Three lower bounds compared for a quadratic-plus-quartic potential in five dimensions

(a) A particle in five dimensions has H = −∇² + V with V = 2r⁴ + 2r² (ħ²/2m = 1). E₀ is its lowest energy with angular momentum ℓ = 1. Bound E₀ by a solvable potential, by a factorization and by Temple's inequality.
(b) As in (a), with ℓ = 2.

Bounds are rounded outwards (lower ones down, upper ones up). Gaps, percentages and ratios of misses come from the rounded numbers as printed.

(a) Writing ψ = rYf(r), with Y a spherical harmonic, makes f a radial function in 7 dimensions, with ∇²f = f″ + 6f′/r and weight r⁶.

The harmonic potential V₀ = 64r²/9 has levels eₙ = (8/3)(4n + 7). Since
  V − V₀ + 49/15 = 2r⁴ − 46r²/9 + 49/15 = 2(r² − 23/18)² + 1/810 ≥ 0
min–max gives E₀ ≥ 56/3 − 49/15 = 77/5.

For real W(r), integrating ‖f′ + Wf‖² by parts gives H = A†A + U, with A = d/dr + W and U = V + div W − W², where div W = W′ + 6W/r (it is enough to treat f that vanish near r = 0). As A†A ≥ 0, E₀ ≥ inf U, and a number lies under U if the difference can be written with no negative term. With W = br² + ar, U = (2 − b²)r⁴ − 2abr³ + (2 − a²)r² + 8br + 7a, and inf U is largest near a = 2.27 and b = 0.431. For W = 2r²/5 + 23r/10,
  div W = 16r/5 + 161/10 and W² = 4r⁴/25 + 46r³/25 + 529r²/100
  U = 46r⁴/25 − 46r³/25 − 329r²/100 + 16r/5 + 161/10
  U − 79/5 = (r − 6/5)²(46r²/25 + 185r/72 + 5/24) + 59r³/9000 + 281r²/15000 ≥ 0
so E₀ ≥ 79/5 = 15.8.

Let E₁ be the next level in this sector. The harmonic potential V₀ = 9r² has levels eₙ = 3(4n + 7). Since
  V − V₀ + 49/8 = 2r⁴ − 7r² + 49/8 = 2(r² − 7/4)² ≥ 0
min–max gives E₁ ≥ 33 − 49/8 = 215/8. If E₁ ≥ ρ, then (H − E₀)(H − ρ) ≥ 0, so a state of mean energy η < ρ and variance σ² gives Temple's bounds η − σ²/(ρ − η) ≤ E₀ ≤ η.

For f = φ = e^(−3r²/2), (H − 21)f = (2r⁴ − 7r²)φ. Averaging over the normalized φ², ⟨rⁿ⁺²⟩/⟨rⁿ⟩ = (n + 7)/6, so ⟨r²⟩ = 7/6, ⟨r⁴⟩ = 7/4, ⟨r⁶⟩ = 77/24 and ⟨r⁸⟩ = 1001/144. Then
  (f, (H − 21)f) = ⟨2r⁴ − 7r²⟩ = 7/2 − 49/6 = −14/3
  ‖(H − 21)f‖² = ⟨4r⁸ − 28r⁶ + 49r⁴⟩ = 1001/36 − 539/6 + 343/4 = 427/18
so η = 21 − 14/3 = 49/3 and σ² = 427/18 − (14/3)² = 35/18. Thus E₀ ≥ 49/3 − (35/18)/(215/8 − 49/3) = 12257/759 > 16.148.

So 16.148 ≤ E₀ ≤ 16.334, a gap of 1.1% of the height above the bottom of the well. Numerically (uncertified) E₀ ≈ 16.2434. On the same scale the lower bounds 15.400, 15.800 and 16.148 miss it by 5.2%, 2.7% and 0.59%, and the upper by 0.56%. Here Temple's inequality comes 0.4434/0.0954 ≈ 4.6 times closer than the factorization.

(b) Writing ψ = r²Yf(r), with Y a spherical harmonic, makes f a radial function in 9 dimensions, with ∇²f = f″ + 8f′/r and weight r⁸.

The harmonic potential V₀ = 9r² has levels eₙ = 3(4n + 9). Since
  V − V₀ + 49/8 = 2r⁴ − 7r² + 49/8 = 2(r² − 7/4)² ≥ 0
min–max gives E₀ ≥ 27 − 49/8 = 167/8.

For real W(r), integrating ‖f′ + Wf‖² by parts gives H = A†A + U, with A = d/dr + W and U = V + div W − W², where div W = W′ + 8W/r (it is enough to treat f that vanish near r = 0). With W = br² + ar, U = (2 − b²)r⁴ − 2abr³ + (2 − a²)r² + 10br + 9a, and inf U is largest near a = 2.39 and b = 0.439. For W = 2r²/5 + 12r/5,
  div W = 4r + 108/5 and W² = 4r⁴/25 + 48r³/25 + 144r²/25
  U = 46r⁴/25 − 48r³/25 − 94r²/25 + 4r + 108/5
  U − 1073/50 = 46r⁴/25 − 48r³/25 − 94r²/25 + 4r + 7/50 = (r − 5/4)²(46r²/25 + 67r/25 + 199/4600) + (1/46)(r − 73/40)² ≥ 0
so E₀ ≥ 1073/50 = 21.46.

With the same comparison to V₀ = 9r², min–max gives E₁ ≥ 39 − 49/8 = 263/8.

For f = φ = e^(−3r²/2), (H − 27)f = (2r⁴ − 7r²)φ. Averaging over the normalized φ², ⟨rⁿ⁺²⟩/⟨rⁿ⟩ = (n + 9)/6, so ⟨r²⟩ = 3/2, ⟨r⁴⟩ = 11/4, ⟨r⁶⟩ = 143/24 and ⟨r⁸⟩ = 715/48. Then
  (f, (H − 27)f) = ⟨2r⁴ − 7r²⟩ = 11/2 − 21/2 = −5
  ‖(H − 27)f‖² = ⟨4r⁸ − 28r⁶ + 49r⁴⟩ = 715/12 − 1001/6 + 539/4 = 55/2
so η = 27 − 5 = 22 and σ² = 55/2 − 5² = 5/2. Thus E₀ ≥ 22 − (5/2)/(263/8 − 22) = 1894/87 > 21.770.

So 21.770 ≤ E₀ ≤ 22.000, a gap of 1.0% of the height above the bottom of the well. Numerically (uncertified) E₀ ≈ 21.9195. On the same scale the lower bounds 20.875, 21.460 and 21.770 miss it by 4.8%, 2.1% and 0.68%, and the upper by 0.37%. Here Temple's inequality comes 0.4595/0.1495 ≈ 3.1 times closer than the factorization.